A moment bootstrap for the Hubbard model on the triangular lattice at n = 1

Spin-½ electrons move on an infinite two-dimensional lattice. The bond vectors, in the lattice basis, are (1,0), (0,1), (1,1). Each site has six bonds.

  H = −Σ_bonds t T_ij + Σ_sites U d_i,

with T_ij = Σ_σ (c†_iσ c_jσ + h.c.), n_i = n_i↑ + n_i↓ and d_i = n_i↑ n_i↓. Here t = 1 and U = 2. There is n = 1 electron per site, and e is the ground-state energy per site. Which families of operators raise the lower bound on e most?

Bounds on e are rounded outwards (lower ones down, upper ones up), and a tiny safety margin can shift even round values. Gaps and percentages come from the rounded bounds.

For any operators O_a, the matrix ⟨O_a† O_b⟩ is positive semidefinite. The expectation values (moments) of a ground state averaged over the symmetries of H obey this. So the least energy of all symmetric moments that do, and that have the given density, is a lower bound, which a sum of squares certifies. Sites are named by position, so 10 is the site at (1,0). The equation of motion
  [c↑(11), H] = −[c↑(00) + c↑(01) + c↑(10) + c↑(12) + c↑(21) + c↑(22)] + 2 n↓(11) c↑(11)
suggests which O to try.

Positive density matrices on single bonds, kept throughout, give e ≥ −5.5208. At that optimum the amplitudes g = ⟨c†_i↑ c_j↑⟩ around a site have Σg² = 6 × 0.4983² ≈ 1.490, above Pauli's limit ⟨n↑⟩(1 − ⟨n↑⟩) = 0.500 × 0.500 ≈ 0.250. Operators are taken from windows: those of radius 0 to 2, counted in bonds, around the site 00 hold 1, 7 and 19 sites. Taking as O every c_i and c†_i in the largest window gives −2.0694. That optimum has Σg² = 6 × 0.175² ≈ 0.184. The site is empty, spin up, spin down or doubly occupied with probabilities 0.016, 0.484, 0.484 and 0.016, for which Cauchy–Schwarz allows 0.484(√0.016 + √0.016)² ≈ 0.031, so no state has these moments. Adding b_iσ = (2n_i,−σ − 1)c_iσ gives −1.6777. With windows of radius 0, 1 and 2 this bound is −5.5208, −2.0001 and −1.6777.

Upper bounds come from trial states. Uncorrelated sites, filled at random so as to minimize just the on-site terms, have energy 0. A Hartree–Fock state with no appreciable local spins and about equal densities on all sites gives e ≤ −1.4764. Separate strips holding 5/6 of the bonds, in matrix-product states of bond dimension 50, give e ≤ −1.1679. A gap is the distance from a lower bound to −1.4764, relative to the energy 1.4764 gained over the uncorrelated sites.

Each round now tries every remaining family and keeps the best. One-site operators fill the window of radius 2, and the others that of radius 1, which has 12 bonds. Here a pair i, j is a bond; a triple i, j, k is any three connected sites; ñ_i = n_i − 1; S is the spin. Adjoints and all spin components are included. The 4-site ρ is the density matrix of the sites 00 01 10 11. A ground state also has ⟨[H, O]⟩ = 0, which is tried for number-conserving O of low degree whose equation needs no new moments. Trials above a size limit were skipped. Each entry is the rise of the rounded lower bound, in percent of the distance 0.2013 from −1.6777 to the upper bound, and 0 stands for anything under 0.05.
family | new moments at first | round 1 | round 2 | round 3 | round 4
{n_i, n_i², S_i, c†_i c_j} | 77 | 0 | 0 | 0.5 | 0
{c_i c_i, c_i c_j} | 30 | 0 | 0 | 0.4 | 0
ñ_i c_j | 54 | 2.8 | 0.3 | 1.8 | kept
S_i c_j | 64 | 6.1 | kept | kept | kept
c†_i c_j c_j | 55 | 0 | 0.1 | 0.5 | 0.9
S_i S_j | 16 | 0 | 0 | 0 | 0
S_i b_j | 64 | 2.0 | 1.0 | 1.0 | 0.4
c†_i c_j c_k | 498 | 0 | 1.0 | kept | kept
ñ_i ñ_j c_k | 352 | 0 | 0 | not tried | not tried
4-site ρ | 261 | 0 | 0 | 0.5 | 0
⟨[H, O]⟩ = 0 | 0 | no equations | no equations | 0.2 | 0.5
Once c†_i c_j c_k is in, the gain from ñ_i c_j grows from 0.3% to 1.8%. Once S_i c_j is in, the gain from c†_i c_j c_k grows from 0% to 1.0%. Most of what ñ_i c_j offered in round 1 is also supplied by S_i c_j.

In the ladder each row adds to those above it. The last columns are some uncertified means at one optimum. Sums and limits use their unrounded values.
added | moments | largest matrix | seconds for this solve alone | lower bound | gap | d_i | T_ij | S_i·S_j | Σg² | its Cauchy–Schwarz limit
bonds only | 10 | 4 | <0.1 | −5.5208 | 274% | 0.229 | 1.993 | −0.406 | 1.490 | 0.248
c_i | 17 | 19 | <0.1 | −2.0694 | 40% | 0.016 | 0.700 | −0.726 | 0.184 | 0.031
b_i | 31 | 38 | <0.1 | −1.6777 | 14% | 0.176 | 0.676 | −0.257 | 0.172 | 0.228
S_i c_j | 95 | 62 | 0.2 | −1.6655 | 13% | 0.189 | 0.681 | −0.060 | 0.174 | 0.235
c†_i c_j c_k | 632 | 188 | 11 | −1.6634 | 13% | 0.191 | 0.682 | −0.060 | 0.174 | 0.236
ñ_i c_j | 696 | 212 | 9 | −1.6598 | 12% | 0.194 | 0.683 | −0.059 | 0.175 | 0.237
c†_i c_j c_j | 769 | 236 | 19 | −1.6580 | 12% | 0.195 | 0.683 | −0.058 | 0.175 | 0.238
A spin with six neighbours has Σ_j S_i·S_j ≥ −2. In the row 'b_i', a site holds a spin with probability 0.648, which allows −1.296, yet the sum is −1.541. The later rows respect this to 0.01.

From the bound −1.6580 after round 4, leaving out c_i costs 0.3262; b_i costs 0.0176; S_i c_j costs 0.0073; ñ_i c_j costs 0.0044; c†_i c_j c_k costs 0.0043; c†_i c_j c_j costs 0.0018.

The gap 0.1816 of the best bound splits among the terms of H by the difference of their uncertified means:
term | coefficient per site | mean in the bound | in the best trial state | part of the gap
d_i | 2 | 0.195 | 0.250 | 0.110
T_ij | −3 | 0.683 | 0.659 | 0.072

Result: −1.6580 ≤ e ≤ −1.4764, a gap of 12%.